Weighted cluster bounds for the t–J–V model on the Shastry–Sutherland lattice at n = 1/2

Spin-½ electrons move on an infinite two-dimensional lattice with sites A, B, C and D in each cell, and the operators c are projected so that no site is doubly occupied. Each cell's bonds, with the far end's cell offset in brackets, are of two types:
  α (sides): A–B, A–C, B–D, C–D, B–A(1,0), D–C(1,0), C–A(0,1), D–B(0,1), with t = −1, J = 1
  β (dimers): A–D, B–C(1,−1), with t = −1.4, J = 1.96
Each site has five bonds.

  H = Σ_bonds [−t T_ij + V n_i n_j + J(S_i·S_j − (1/4) n_i n_j)],

with T_ij = Σ_σ (c†_iσ c_jσ + h.c.), n_i = n_i↑ + n_i↓ and S_i the spin at i. Here V = 1. There are n = 1/2 electrons per site, or 2 per cell, and e is the ground-state energy per site. How well do clusters of 2 to 10 sites bound e from below?

Bounds are rounded outwards (lower ones down, upper ones up). Unless stated otherwise, gaps and percentages come from the printed numbers.

Single bonds. First write H as a sum of two-site operators h.
  α, 8 per cell: h = T_12 + S_1·S_2 + 0.75 n_1 n_2. With N = 0 to 2 electrons the lowest levels are 0, −1 and 0.
  β, 2 per cell: h = 1.4 T_12 + 1.96 S_1·S_2 + 0.51 n_1 n_2. The levels are 0, −1.4 and −0.96.
The minima add, so e ≥ [8 × (−1) + 2 × (−1.4)]/4 = −2.7000.

Upper bounds come from trial states. Uncorrelated sites, filled at random, have energy 0.43875. A Fermi sea with one fixed spin direction on each site (a net spin of 0.25 per site) gives e ≤ −0.5178. Separate strips holding 13/15 of the bonds, in matrix-product states of bond dimension 120, give e ≤ −0.5874. A gap is the distance from a lower bound to −0.5874, relative to the energy 0.43875 + 0.5874 ≈ 1.0262 gained over the uncorrelated sites.

Anderson's clusters. Averaging a ground state over the lattice's symmetries keeps its energy and gives equivalent terms equal means. All sites are equivalent. So if a cluster operator h has the same total coefficient, for each type of term, as one cell of H − μ Σ n_i, then 4e − 2μ = ⟨h⟩, which is at least the lowest level λ of h over all sectors of particle number and Sᶻ. Each bound has its own best μ, and a cluster's means refer to a mixture of the lowest states of h with the right density. The table gives the lower bound on e when each total is shared equally, and when the shares are optimized. Sites are named by position, so B10 is site B of cell (1,0).
row | sites | shape | bonds | largest sector | equal weights | optimized | gap | seconds
(a) | A00 B00 D00 | triangle | 2α 1β | 6 | −1.2647 | −1.2603 | 66% | <0.1
(b) | A00 B00 C00 D00 | two triangles | 4α 1β | 12 | −1.2964 | −1.2603 | 66% | <0.1
(c) | A00 B00 D00 B01 C10 | two triangles | 4α 2β | 30 | −1.1768 | −1.0356 | 44% | 0.1
(d) | A00 B00 C00 D00 B01 | two triangles, one dangling site | 5α 1β | 30 | −1.1328 | −1.0613 | 46% | <0.1
(e) | A00 B00 C00 D00 B01 C10 | three triangles | 6α 2β | 90 | −1.1767 | −0.9245 | 33% | 0.1
(f) | A01 B01 D01 B02 C10 A11 C11 | three triangles, 4-ring | 7α 3β | 210 | −1.0672 | −0.9775 | 38% | 0.4
(g) | B01 C10 A11 B11 C11 D11 B12 | three triangles, one dangling site | 7α 2β | 210 | −1.1199 | −0.9209 | 32% | 0.4
(h) | A01 B01 D01 B02 C10 A11 C11 D11 | four triangles, 4-ring | 8α 4β | 560 | −1.0918 | −0.9570 | 36% | 0.3
(i) | B01 C10 A11 B11 C11 D11 B12 C21 | four triangles | 8α 3β | 560 | −1.0700 | −0.9068 | 31% | 0.4
(j) | A01 B01 C01 D01 B02 C10 A11 C11 D11 | five triangles, 4-ring | 10α 4β | 1680 | −1.0306 | −0.8795 | 28% | 4
(k) | A00 B00 C00 D00 A01 B01 D01 C10 A11 | five triangles, 4-ring | 11α 3β | 1680 | −1.0045 | −0.8518 | 26% | 4
(l) | A01 B01 C01 D01 B02 C10 A11 B11 C11 D11 | six triangles, 4-ring | 12α 4β | 4200 | −1.0136 | −0.8562 | 26% | 7
With equal weights (b), (e), (h), (i) and (l) each lose to some smaller cluster. Optimized, (e) with 6 sites beats every equal-weight row. At equal size, optimized (g) beats (f) and (i) beats (h) despite having fewer bonds.

Number the sites as listed, from 1. Row (a) has bonds α 12 23, β 13. Its optimized weights, at μ = −0.48, round to
  h = 8(T_12 + T_23)/2 + 2.8 T_13 + 8(S_1·S_2 + S_2·S_3)/2 + 3.92 S_1·S_3 + 6(n_1 n_2 + n_2 n_3)/2 + 1.02 n_1 n_3 + 1.92(n_1 + n_3)/2.
With 0, 1, 2, … electrons the lowest levels are about 0.00, −4.081, −4.081, 5.92. The proved minimum gives e ≥ [−4.0811 − 0.48 × 2]/4 ≥ −1.2603.

Row (c) has bonds α 12 23 34 35, β 13 45. Its optimized weights, at μ = 0.3, round to
  h = 0.93 T_12 + 1.62 T_23 + 5.45(T_34 + T_35)/2 + 1.11 T_13 + 1.69 T_45 + 0.5 S_1·S_2 + 2.65 S_2·S_3 + 4.85(S_3·S_4 + S_3·S_5)/2 + 2.25 S_1·S_3 + 1.67 S_4·S_5 − 0.63 n_1 n_2 + 4.98 n_2 n_3 + 1.65(n_3 n_4 + n_3 n_5)/2 + 1.62 n_1 n_3 − 0.6 n_4 n_5 + 0.37 n_1 − 1.56 n_2 − 1.81 n_3 + 1.8(n_4 + n_5)/2.
The levels are about 0.00, −4.743, −4.747, −4.744, −4.61, 2.23. The proved minimum gives e ≥ [−4.7471 + 0.3 × 2]/4 ≥ −1.0368. A separate certificate, not shown, has less rounded coefficients, and its own minimum over all particle numbers gives −1.0356.

Row (e) has bonds α 12 13 24 34 45 46, β 14 56. Its optimized weights, at μ = 0.64, round to
  h = 1.34(T_12 + T_13)/2 + 3.16(T_24 + T_34)/2 + 3.5(T_45 + T_46)/2 + 1.8 T_14 + T_56 + 1.04(S_1·S_2 + S_1·S_3)/2 + 2.23(S_2·S_4 + S_3·S_4)/2 + 4.73(S_4·S_5 + S_4·S_6)/2 + 3.45 S_1·S_4 + 0.47 S_5·S_6 − 0.26(n_1 n_2 + n_1 n_3)/2 + 3.27(n_2 n_4 + n_3 n_4)/2 + 2.99(n_4 n_5 + n_4 n_6)/2 + 1.59 n_1 n_4 − 0.57 n_5 n_6 + 0.25 n_1 − 1.15(n_2 + n_3)/2 − 1.68 n_4 + 0.02(n_5 + n_6)/2.
The levels are about 0.00, −4.44, −4.981, −4.979, −4.979, −4.73, 0.94. The proved minimum gives e ≥ [−4.9814 + 0.64 × 2]/4 ≥ −0.9254. A separate certificate with less rounded coefficients gives −0.9245.

Row (i) has bonds α 13 23 34 35 46 56 67 68, β 12 36 78. In its certificate, at μ = 0.74, h is the sum over rows of the coefficient times the average of the operators.
operators | equal share | mean at equal shares (uncertified) | optimized coefficient, rounded
T_ij on α bonds, total 8:
  T_13, T_23, T_67, T_68 | 1/2 | −0.21 | 3.98
  T_34, T_35, T_46, T_56 | 1/2 | −0.64 | 4.02
T_ij on β bonds, total 2.8:
  T_12, T_78 | 2/3 | −0.92 | 1.22
  T_36 | 1/3 | 0.33 | 1.58
S_i·S_j on α bonds, total 8:
  S_1·S_3, S_2·S_3, S_6·S_7, S_6·S_8 | 1/2 | −0.04 | 5.09
  S_3·S_4, S_3·S_5, S_4·S_6, S_5·S_6 | 1/2 | −0.06 | 2.91
n_i n_j on α bonds, total 6:
  n_1 n_3, n_2 n_3, n_6 n_7, n_6 n_8 | 1/2 | 0.25 | 2.88
  n_3 n_4, n_3 n_5, n_4 n_6, n_5 n_6 | 1/2 | 0.09 | 3.12
S_i·S_j on β bonds, total 3.92:
  S_1·S_2, S_7·S_8 | 2/3 | 0.02 | 0.37
  S_3·S_6 | 1/3 | −0.20 | 3.55
n_i n_j on β bonds, total 1.02:
  n_1 n_2, n_7 n_8 | 2/3 | 0.08 | −0.76
  n_3 n_6 | 1/3 | 0.28 | 1.78
n_i, total −2.96:
  n_1, n_2, n_7, n_8 | 1/2 | 0.54 | 0.44
  n_3, n_6 | 1/4 | 0.49 | −1.82
  n_4, n_5 | 1/4 | 0.43 | −1.58
The levels are about 0.00, −3.02, −5.109, −5.106, −5.110, −5.108, −4.85, −3.43, 0.45. The proved minimum gives e ≥ [−5.1099 + 0.74 × 2]/4 ≥ −0.9075. A separate certificate with less rounded coefficients gives −0.9068. Equal weights let ⟨T_36⟩ exceed ⟨T_12⟩ by 1.25, and the optimum brings both to about −0.06.

Reweighting (i) gains 0.1632, or 34% of its gap at equal weights. By the unrounded bounds of separate runs, reweighting only T_ij gives 63% of that gain, only n_i n_j gives 50%, only S_i·S_j gives 27% and only n_i gives 22%. Reweighting all but T_ij gives 78%, all but n_i n_j gives 93%, all but S_i·S_j gives 85% and all but n_i gives 98%.

The gap 0.3194 of (i) splits among the terms of H by the difference of their uncertified means:
term | coefficient per site | mean in the bound | in the best trial state | part of the gap
T_ij on α bonds | 2 | −0.4745 | −0.2052 | 0.5386
T_ij on β bonds | 0.7 | −0.0564 | −0.5296 | −0.3312
S_i·S_j on α bonds | 2 | −0.0575 | −0.0614 | −0.0078
n_i n_j on α bonds | 1.5 | 0.1716 | 0.2189 | 0.0710
S_i·S_j on β bonds | 0.98 | −0.1276 | −0.0494 | 0.0766
n_i n_j on β bonds | 0.255 | 0.2525 | 0.1436 | −0.0278

Result: −0.8518 ≤ e ≤ −0.5874, a gap of 26%. The lower bound comes from row (k), by a separate certificate that is not shown. The best mean-field energy found, −0.5178, is too high by 0.0696 to 0.3340.